Ising model on the fcc lattice, with J₁, W and h

The infinite fcc lattice consists of the integer points (x, y, z) with x + y + z even, with metric R² = x² + y² + z². Each site has a spin σ = ±1, and H = Σ J σᵢσⱼ + Σ W σᵢσⱼσₖ − Σ h σᵢ, counting each pair once, with couplings labelled by symmetry class. W acts on every image of the triangle (0,0,0), (1,1,0), (−1,0,1) (24 per site).

class | R² | example | pairs per site
1 | 2 | (0,0,0) to (1,1,0) | 6

Bound the ground-state energy per site, E₀, for (J₁, W, h) = (4, −1, 14), (3, 1, 1), (6, −1, 25), (4, −1, 2) and (6, −1, 16).

With spatial averages M = ⟨σ⟩, C = ⟨σᵢσⱼ⟩ and T = ⟨σᵢσⱼσₖ⟩, the energy per site is E = 6J₁C₁ + 24WT − hM. An inequality that holds in every state of a small cluster can be averaged over all the cluster's symmetry images. That makes it a linear constraint on these moments in any configuration, periodic or not. Below, a, b, c, … are the values on a cluster's sites, in order, and brackets give the classes of their pairs. Each step adds a constraint that the last optimum violates, and minimizes E again. The steps were picked from a wider search, with the final certificate known.

For (4, −1, 14), E = −14M + 24C₁ − 24T. Term by term, E ≥ −62 at the moments (M, C₁, T) = (1, −1, 1).
On the pair a (0,0,0), b (1,1,0) [in class 1], L₁ = ⟨(1−a)(1−b)⟩ = 1 − 2M + C₁ ≥ 0. It was −2 at the last optimum; now linear programming gives E ≥ −48 at (0, −1, 1).
On the equilateral triangle a (0,0,0), b (1,1,0), c (1,0,1) [all pairs in class 1], ⟨(a+b+c)²⟩ = 3 + 6C₁ ≥ 1, as the sum is odd, so L₂ = 1 + 3C₁ ≥ 0. It was −2; now E ≥ −110/3 at (1/3, −1/3, 1).
On (0,0,0), (1,1,0), (−1,0,1), add these lines, whose means follow the arrows:
  −(b + c) → −2M
  ab + ac → 2C₁
  −2abc → −2T
Over 2³ states the least sum is −2, so L₃ = 1 − M + C₁ − T ≥ 0. It was −2/3; now E ≥ −82/3 at (−1/3, −1/3, 1).
On the regular tetrahedron a (0,0,0), b (1,1,0), c (1,0,1), d (0,1,1) [all pairs in class 1], ⟨(a+b+c+d+1)²⟩ = 5 + 8M + 12C₁ ≥ 1, so L₄ = 1 + 2M + 3C₁ ≥ 0. It was −2/3; now E ≥ −26 at (−1/5, −1/5, 1).
On a (0,1,−1), b (0,0,0), c (2,0,0), d (1,1,0), e (1,0,1), f (1,2,1), add:
  d − 3a → −2M
  3(ab + bd + be + de) → 12C₁
  2(ac + cf) − af − 3bf → 0, in a further class 3, with R² = 6
  −2(acd + cdf) − 3(abe + ade + bdf) − 5adf → −18T
Over 2⁶ states the least sum is −8, so L₅ = 4 − M + 6C₁ − 9T ≥ 0. It was −6; now E ≥ −154/9 at (1/3, −1/3, 5/27).
On the tetrahedron a (−1,−1,0), b (0,0,0), c (1,0,1), d (0,1,1), add:
  −(a + b + c + d) → −4M
  ab + bc + bd + cd → 4C₁
  −(abc + abd) → −2T
Over 2⁴ states the least sum is −2, so L₆ = 1 − 2M + 2C₁ − T ≥ 0. It was −14/27; now E ≥ −14 at (1, 1, 1).
The certificate is E + 14 = 2L₅ + 6L₆, in which no term is negative. From above, a search of periodic cells suggests σ = +1 everywhere. Per cell 0 of 6 pairs are antiparallel, which matches the optimum, so E₀ = −14.
Relative to the ordering energy (a uniformly random configuration’s energy minus this one’s), 14, the gap went 343%, 243%, 162%, 95%, 86%, 22%, 0, and dropping one constraint reopens it to 86% (L₅) or 22% (L₆).

For (3, 1, 1), E = −M + 18C₁ + 24T. With L₁ to L₆, E ≥ −91/3 at (1/3, −1/3, −1).
On the sites of L₄, ⟨(a+b+c+d−1)²⟩ = 5 − 8M + 12C₁ ≥ 1, so L₇ = 1 − 2M + 3C₁ ≥ 0. It was −2/3; now E ≥ −30 at (0, −1/3, −1).
On the sites of L₃, add:
  b + c → 2M
  ab + ac → 2C₁
  2abc → 2T
Over 2³ states the least sum is −2, so L₈ = 1 + M + C₁ + T ≥ 0. It was −1/3; now E ≥ −139/5 at (1/5, −1/5, −1).
On the sites of L₅, add:
  3a − d → 2M
  3(ab + bd + be + de) → 12C₁
  2(ac + cf) − af − 3bf → 0, in class 3
  5adf + 3(abe + ade + bdf) + 2(acd + cdf) → 18T
Over 2⁶ states the least sum is −8, so L₉ = 4 + M + 6C₁ + 9T ≥ 0. It was −6; now E ≥ −25/2 at (1/2, 0, −1/2).
The certificate is E + 25/2 = (7/4)L₁ + (1/12)L₇ + (8/3)L₉. Take σ = −1 only at (0,0,0), with periods (2,0,0), (0,2,0), (0,0,2) (4-site cell, L1₂ order). Per cell 12 of 24 pairs are antiparallel, which matches the optimum, so E₀ = −25/2.
Relative to the ordering energy, 25/2, the gap went 143%, 140%, 122%, 0, and dropping one constraint reopens it to 9.3% (L₁), 0.39% (L₇) or 122% (L₉). As T = −1/2 + (5/12)L₁ − (13/36)L₇ + (1/9)L₉, any configuration within ε of E₀ has −1/2 − (13/3)ε ≤ T ≤ −1/2 + (5/21)ε.

For (6, −1, 25), E = −25M + 36C₁ − 24T. With L₁ to L₉, E ≥ −55/3 at (1/9, −7/27, 7/27).
On a (1,0,−1), b (0,0,0), c (2,0,0), d (1,1,0), e (0,2,0), f (1,0,1), g (0,1,1), k (2,1,1), add:
  −(b + c + f + g) − 2(a + e + k) → −10M
  2ad + ab + ac + bd + bf + bg + ck + de + df + dg + eg + fg + fk → 14C₁
  −(abg + ack + adg + adk + bdk + bfk + def + efg) − 2ade → −10T
Over 2⁸ states the least sum is −6, so L₁₀ = 3 − 5M + 7C₁ − 5T ≥ 0. It was −2/3; now E ≥ −76/5 at (0, −1/3, 2/15).
On a (1,0,−1), b (0,1,−1), c (0,0,0), d (2,0,0), e (1,1,0), f (0,2,0), g (1,0,1), k (0,1,1), l (2,1,1), m (1,2,1), add:
  2e − 3(a + b + d + f + l + m) − 4(c + g + k) → −28M
  4(ce + cg + ck + eg + ek + gk) + 2(ab + ac + ad + ae + bc + be + bf + de + dg + dl + ef + el + em + fk + fm + gl + km + lm) → 60C₁
  −(abd + abf + adl + aef + ael + bde + bem + bfm + dem + dlm + efl + flm) − 2(ack + aek + bcg + beg + cel + cem + cgl + ckm + dek + dgk + efg + fgk) → −36T
Over 2¹⁰ states the least sum is −20, so L₁₁ = 5 − 7M + 15C₁ − 9T ≥ 0. It was −6/5; now E ≥ −15 at (1/3, −1/9, 1/9).
The certificate is E + 15 = (2/3)L₇ + (9/2)L₁₀ + (1/6)L₁₁. Take σ = −1 only where x − z ≡ 0 mod 3 (3-site cell). Per cell 10 of 18 pairs are antiparallel, which matches the optimum, so E₀ = −15.
Relative to the ordering energy, 15, the gap went 22%, 1.3%, 0, and dropping one constraint reopens it to 10% (L₁₀) or 1.3% (L₁₁). Dropping just L₇ costs nothing. The simpler choice of σ = +1 everywhere has moments (1, 1, 1), so the certificate's nonzero terms are L₇ = 2 and L₁₁ = 4, and it lies (2/3)·2 + (1/6)·4 = 2 above the lower bound.

For (4, −1, 2), E = −2M + 24C₁ − 24T. With L₁ to L₁₁, E ≥ −113/9 at (−1/6, −2/9, 17/54).
On a (0,0,0), b (2,0,0), c (1,1,0), d (0,2,0), e (1,0,1), f (0,1,1), g (2,1,1), k (1,2,1), l (1,1,2), add:
  2(c + e + f) + g + k − 2(b + d) → 4M
  3(ce + cf + eg + fk) + 2(ac + cg + ck + ef + el + fl + gk + gl + kl) + ae + af + be + bg + df + dk → 36C₁
  −(acg + ack + aeg + afk + bcf + bck + bef + bgk + cde + cdg + def + dgk) − 2(bel + bgl + dfl + dkl) → −20T
Over 2⁹ states the least sum is −12, so L₁₂ = 3 + M + 9C₁ − 5T ≥ 0. It was −20/27; now E ≥ −211/18 at (−1/36, −7/54, 13/36).
On a cluster of 9 sites, optimized weights (not listed), checked on all 2⁹ states, give L₁₃ = 7 − 3M + 13C₁ − 17T ≥ 0. It was −20/27; now E ≥ −11 at (−1/2, 0, 1/2).
The certificate is E + 11 = (1/5)L₅ + (9/8)L₁₂ + (39/40)L₁₃. Take σ = +1 only at (0,0,0), with periods (2,0,0), (0,2,0), (0,0,2) (4-site cell, L1₂ order). Per cell 12 of 24 pairs are antiparallel, which matches the optimum, so E₀ = −11.
Relative to the ordering energy, 11, the gap went 14%, 6.6%, 0, and dropping one constraint reopens it to 5.1% (L₁₂) or 6.6% (L₁₃). Dropping just L₅ costs nothing. The simpler choice of σ = −1 only where y ≡ 0 mod 2 (2-site cell, L1₀ order) has moments (0, −1/3, 0), so the certificate's nonzero terms are L₅ = 2 and L₁₃ = 8/3, and it lies (1/5)·2 + (39/40)·(8/3) = 3 above the lower bound.

For (6, −1, 16), E = −16M + 36C₁ − 24T. With L₁ to L₁₃, E ≥ −292/23 at (5/23, −1/69, 25/69).
On a cluster of 17 sites, optimized weights (not listed), checked on all 2¹⁷ states, give L₁₄ = 14 − 13M + 36C₁ − 33T ≥ 0. It was −30/23; now E ≥ −236/19 at (5/19, −1/19, 5/19).
The certificate is E + 236/19 = (36/19)L₁₁ + (4/19)L₁₄. Take σ = −1 only where y ≡ 0 mod 2 (2-site cell, L1₀ order). Per cell 8 of 12 pairs are antiparallel, and the moments are (0, −1/3, 0), so −236/19 ≤ E₀ ≤ −12. The gap, (4/19)·2 = 8/19, comes from L₁₄ = 2. The search did not close it.
Relative to the ordering energy, 12, the gap went 5.8%, 3.5%, and dropping one constraint widens it to 12% (L₁₁) or 5.8% (L₁₄). The simpler choice of σ = +1 everywhere has moments (1, 1, 1), so the certificate's nonzero terms are L₁₁ = 4 and L₁₄ = 4, and it lies (36/19)·4 + (4/19)·4 = 160/19 above the lower bound.

The searches whose results were kept took 3 s.